A Delsarte–Yudin test of the axes through the 2-element subsets of 11 objects as a ground state of 1/r⁴ on ℝP⁹

N = 55 undirected axes in ℝ¹⁰ act as classical particles. Two at an angle θ have the distance r = sin θ. The energy E sums 1/r⁴ over all 1485 pairs, and E₀ is its minimum. The candidate is the axes through the vectors in ℝ¹¹ with 2 entries 9 and 9 entries −2, normalized, in the hyperplane of zero sum.

Bounds are rounded outwards (lower ones down, upper ones up). Unlike other decimals, differences from a bound (also as percentages) use its printed value.

Each has squared length 198. Moving j of the positive entries, in C(2, j) C(9, j) ways, lowers the dot product by 121j, so the inner product of the unit vectors is 1 − (11/18)j. For axes these inner products are squared.

With t = cos²θ, a pair has f(t) = 1/(1 − t)². The zonal polynomials of ℝP⁹ are P₁ = (10t − 1)/9, P₂ = (56t² − 24t + 1)/33, P₃ = (1344t³ − 1120t² + 210t − 5)/429, … Decimals are calculated from unrounded values, and then rounded.
t | partners n | f | P₁ | P₂ | P₃
4/81 | 36 | 6561/5929 | −41/729 | −29/19683 | 45107/6908733
49/324 | 18 | 104976/75625 | 83/1458 | −1609/39366 | 0.013500
So E/N = ½ Σ n f = 32.4117. The candidate's structure factors S_k = 1 + Σ n P_k are S₁ = 0, S₂ = 154/729, S₃ = 378202/255879, so it's a 1-design. Any configuration's S_k are sums of squares, and for h = Σ c_k P_k,
2E/N = 55c₀ − h(1) + Σ n (f − h) + Σ_(k≥1) c_k S_k.
A bound needs h ≤ f and c₁, c₂, … ≥ 0.

Interpolating f at its own 4/81, 4/81, 49/324, 49/324 gives Newton coefficients 6561/5929, 2.32816, 4.27907, 6.85131, and h = 1.32732 + 4.0507 P₁ + 4.87673 P₂ + 2.18691 P₃. It proves E₀/N ≥ 30.280, and misses the candidate by (c₂S₂ + c₃S₃)/2 ≈ 2.13.

With S₁ = 0 the 54 partners have the mean t = 1/12, so Jensen's inequality suggests a tangent there. At t = 1/12, f = 144/121 and f′ = 3456/1331, so the tangent is h = 8208/6655 + (15552/6655) P₁. The slack f − h = (144/1331)(t − 1/12)²(35 − 24t)/(1 − t)² is nonnegative on [0, 1). Hence E₀/N ≥ (55c₀ − h(1))/2 = (55 × 8208/6655 − 432/121)/2, and
32.132 ≤ E₀/N ≤ 32.412.

These bounds differ by 0.280, which is 6.1% of the 4.62 saved over random positions. Of the slack, 30.1% comes from t = 4/81 and 69.9% from t = 49/324. The candidate is not a ground state: numerical descent reaches a verified E/N ≤ 32.256, which is below the candidate's E/N by 0.156, or 56% of the gap. So 32.132 ≤ E₀/N ≤ 32.256.